Temple and Schur bounds for Mn₃Ni₂ as a ring of 5 with second-neighbour bonds

Sites 1, 2, 5 are Mn²⁺ (s = 5/2); sites 3, 4 are Ni²⁺ (s = 1). H = Σ J Sᵢ·Sⱼ over 10 bonds (model values, cm⁻¹):
J = 12 on 2–3, 4–5
J = 8 on 1–4, 2–4, 3–4, 3–5
J = 6 on 1–2, 1–3, 1–5
J = 3 on 2–5
Bound E(S), the lowest energy of total spin S, and find the ground state's spin.

Bounds are rounded outwards (lower ones down, upper ones up), and the squared elements w and the terms of Schur's sum are rounded up. Errors and differences come from the printed numbers.

With S(…) summing spins, H is H₀ = 3 S₂·S₅ + 8 S(2,5)·S₃ + 6 S₁·S(2,3,5) + 8 S(1,2,3,5)·S₄ plus V = 4 S₂·S₃ + 4 S₄·S₅. If S(2,5), S(2,3,5) and S(1,2,3,5) have spins a, b and c, H₀ has Kambe's levels ε = −2.5 a(a+1) + b(b+1) − c(c+1) + 4 S(S+1) − 68.5. Piece by piece,
  4 S₂·S₃ ≥ −4×1×(5/2 + 1) = −14
  4 S₄·S₅ ≥ −4×1×(5/2 + 1) = −14
So V ≥ −14 − 14 = −28.

By Weyl, a sector's nth level is at least its nth ε − 28; ρ is this bound for n = 2. Its first Kambe state has ⟨H⟩ = η ≥ E, where each bond of V adds J × projection factors × the dot product of the groups it joins. V's squared elements w to other states follow from 6j symbols, and only nonzero ones are listed. Temple gives E ≥ η − Σw/(ρ − η) if η < ρ. The Schur complement gives E ≥ L if L < ρ and Σ w/(ε − 28 − L) ≤ η − L.

S = 1/2, 18 multiplets: (a, b, c) = (5, 4, 3/2) at ε = −124.25, (4, 3, 3/2) at −107.25, (4, 3, 1/2) at −104.25, (4, 4, 3/2) at −99.25, …
  η = −124.25 + 4×(1/2)×(−6) + 4×(6/5)×(−5/2) = −148.25, and ρ = −135.25.
  To (4, 3, 3/2) at −107.25: w = 4²×275/432 < 10.186
  To (4, 3, 1/2) at −104.25: w = 4²×55/108 < 8.1482
  To (4, 4, 3/2) at −99.25: w = (4×4 + 4)²×11/144 < 30.556
  Temple: E ≥ −148.25 − 48.8902/13 ≥ −152.02.
  Schur: L = −150.66 works, as 10.186/15.41 + 8.1482/18.41 + 30.556/23.41 ≤ 0.661 + 0.4426 + 1.3053 = 2.4089 ≤ 2.41.

S = 3/2, 33 multiplets: (a, b, c) = (5, 4, 5/2) at ε = −117.25, (5, 4, 3/2) at −112.25, (5, 5, 5/2) at −107.25, (4, 3, 5/2) at −100.25, …
  η = −117.25 + 4×(1/2)×(−6) + 4×(24/35)×(−7/2) = −138.85, and ρ = −140.25.
  To (5, 4, 3/2) at −112.25: w = 4²×27/25 = 17.28
  To (5, 5, 5/2) at −107.25: w = 4²×3/50 = 0.96
  To (4, 3, 5/2) at −100.25: w = 4²×44/81 < 8.692
  To (4, 3, 3/2) at −95.25: w = 4²×11/16 = 11
  To (4, 4, 5/2) at −92.25: w = (5×4 + 4)²×11/225 = 28.16
  To (4, 4, 3/2) at −87.25: w = 4²×11/1200 < 0.1467
  To (4, 5, 5/2) at −82.25: w = 4²×1/8100 < 0.001976
  Temple fails, as η ≥ ρ.
  Schur: L = −144.88 works, as 17.28/4.63 + 0.96/9.63 + 8.692/16.63 + 11/21.63 + 28.16/24.63 + 0.1467/29.63 + 0.001976/34.63 ≤ 3.733 + 0.1 + 0.523 + 0.509 + 1.144 + 0.005 + 0.001 = 6.015 ≤ 6.03.

Diagonalization certifies −149.62977 ≤ E(1/2) ≤ −149.62976. Errors from that upper end, relative to η − E ≈ −148.25 + 149.62976 = 1.37976, with Schur and Ritz keeping the lowest Kambe states exactly:
  Weyl: ≥ −152.25 (190%)
  Temple: ≥ −152.02 (173%)
  1 state: ≥ −150.66 (75%), ≤ −148.25 (100%)
  2 states: ≥ −150.25 (45%), ≤ −148.64 (72%)
  3 states: ≥ −150.10 (34%), ≤ −148.85 (57%)
  5 states: ≥ −149.683 (3.9%), ≤ −149.559 (5.1%)
  9 states: ≥ −149.642 (0.89%), ≤ −149.610 (1.4%)
  16 states: ≥ −149.62978 (<0.01%), ≤ −149.62974 (<0.01%)
Second-order perturbation theory, −148.25 − 10.186/17 − 8.1482/20 − 30.556/25 ≈ −150.48, is too low by 62% of η − E.

For other spins Weyl gives E(5/2) ≥ −132.25 from (5, 4, 7/2), E(7/2) ≥ −113.25 from (5, 4, 9/2), E(9/2) ≥ −88.25 from (5, 4, 11/2), and no less for the rest. So S = 1/2 is lowest, by between −144.88 + 149.62976 = 4.74976 and −138.85 + 149.62977 = 10.77977 cm⁻¹.